Coupled CH₃ and CD₃ tops in 3-methyl-1-butyne

In 3-methyl-1-butyne (SMILES C#CC(C)C), top 1 is a CH₃ on C and top 2 a CD₃ on C. Let φᵢ be top i's angle from the potential's minimum, right-handed about the bond that points out to it. With pᵢ = −i∂/∂φᵢ, yᵢ = 1 − cos 3φᵢ and sᵢ = sin 3φᵢ, the model on the torus is, in cm⁻¹,

H = 5.39p₁² + 2.78p₂² − 0.06p₁p₂ + 639y₁ + 639y₂ + 68y₁y₂ − 76s₁s₂.

The potential was fitted to MP2/def2-TZVP energies of relaxed structures (rms error 10 cm⁻¹), and the kinetic terms come from the moments of inertia; the rounded numbers define H. Each pᵢ is conserved modulo 3. Let E(σ₁,σ₂) be the lowest level with pᵢ ≡ σᵢ, and bound E(0,0), E(1,0), E(0,1), E(1,1) and E(1,−1) well enough to order them. All claims are about this model, not about experiment.

Bounds, including derived ones and the separated tops' levels, are rounded outwards (lower ones down, upper ones up), unless marked ≈. The percentage comes from the printed numbers.

First separate the tops, using −0.06p₁p₂ ≥ −0.03(p₁² + p₂²), 68y₁y₂ ≥ 0 and −76s₁s₂ ≥ −38(s₁² + s₂²). Then H ≥ h₁ + h₂, with h₁ = 5.36p₁² + 639y₁ − 38s₁² and h₂ = 2.75p₂² + 639y₂ − 38s₂². Plane waves with a bounded tail give their two lowest levels from below: h₁ has 114.566 and 339.327 for σ = 0, and 114.566 and 339.327 for σ = ±1; h₂ has 82.486 and 245.336 for σ = 0, and 82.486 and 245.336 for σ = ±1. The sum of the two tops' lowest levels bounds a sector's lowest level. The smaller sum with one top excited, β, bounds its next level.

In every sector the separable bound is 197.052, and β = 359.902.

Against the upper bound E(0,0) ≤ 209.408362 found below, this is 12.4 too low (5.9% of E(0,0), in 400 ms), whereas the product state closest to the last Ritz vector below gives E(0,0) ≤ 209.67, 0.26 higher. Switching on one coupling at a time (uncertified), −0.06p₁p₂ moves the level by −0.0015 and leaves a slack of 0.80; 68y₁y₂ moves the level by 0.46 and leaves a slack of 0.46; −76s₁s₂ moves the level by −0.30 and leaves a slack of 11.

In waves with pᵢ = σᵢ + 3kᵢ, the diagonal is the kinetic energy plus 1346, and the elements for a step in (p₁, p₂) are −353.5 for ±(3, 0), −353.5 for ±(0, 3), 36 for ±(3, 3) and −2 for ±(3, −3). Keep |kᵢ| ≤ M. The Ritz vector's mean and variance, evaluated exactly, go into Temple's inequality with β. In the table it first beats the separable bound at M = 4, where it is 210.002 − 630.65/(359.902 − 210.002) ≈ 205.79 for E(0,0). Differences between sectors are taken before the levels' bounds are rounded.

M | E(0,0) | E(1,0) − E(0,0) | E(0,1) − E(0,0) | E(1,1) − E(1,−1) | time
1 | no bound | no bound | no bound | no bound | 8 ms
2 | [24, 250] | [−234, 227] | [−230, 227] | [−242, 243] | 20 ms
3 | [181, 216] | [−36, 35] | [−35, 35] | [−39, 39] | 30 ms
4 | [205.7, 210.1] | [−4.6, 4.3] | [−4.8, 4.4] | [−6, 6] | 60 ms
5 | [209.10, 209.45] | [−0.37, 0.35] | [−0.45, 0.37] | [−0.49, 0.49] | 90 ms
6 | [209.391, 209.411] | [−0.020, 0.019] | [−0.028, 0.020] | [−0.029, 0.029] | 100 ms
7 | [209.40776, 209.40841] | [−0.0007, 0.0007] | [−0.0011, 0.0007] | [−0.0012, 0.0012] | 200 ms
8 | [209.408347, 209.408363] | [−1.3×10⁻⁵, 1.8×10⁻⁵] | [−2.9×10⁻⁵, 1.6×10⁻⁵] | [−3.0×10⁻⁵, 3.0×10⁻⁵] | 200 ms
9 | [209.408361, 209.408362] | [2.72×10⁻⁶, 3.21×10⁻⁶] | [−5.1×10⁻⁷, 2.6×10⁻⁷] | [−6×10⁻⁷, 6×10⁻⁷] | 400 ms
10 | [209.408361, 209.408362] | [2.9602×10⁻⁶, 2.9658×10⁻⁶] | [−5.7×10⁻⁹, 3.7×10⁻⁹] | [−7×10⁻⁹, 7×10⁻⁹] | 400 ms
11 | [209.408361, 209.408362] | [2.9629×10⁻⁶, 2.9631×10⁻⁶] | [7.09×10⁻¹⁰, 7.92×10⁻¹⁰] | [−6×10⁻¹¹, 6×10⁻¹¹] | 500 ms
12 | [209.408361, 209.408362] | [2.9630×10⁻⁶, 2.9631×10⁻⁶] | [7.6743×10⁻¹⁰, 7.6798×10⁻¹⁰] | [−4.0×10⁻¹³, 4.0×10⁻¹³] | 900 ms
13 | [209.408361, 209.408362] | [2.9630×10⁻⁶, 2.9631×10⁻⁶] | [7.6782×10⁻¹⁰, 7.6783×10⁻¹⁰] | [−2.0×10⁻¹⁵, 2.0×10⁻¹⁵] | 900 ms

The sign of E(1,0) − E(0,0) is fixed at M = 9, the sign of E(0,1) − E(0,0) is fixed at M = 11 and the sign of E(1,1) − E(1,−1) stays open. The splitting E(1,0) − E(0,0) is 88.828 to 88.832 kHz. For independent tops the splittings would add; here the mean of E(1,±1) departs from that by an amount in [−2.6×10⁻¹⁵, 2.7×10⁻¹⁵].

Gaps and ratios use the printed bounds unless stated. Intermediate decimals and uncertified values are each rounded from full precision. The conclusions use the row M = 13.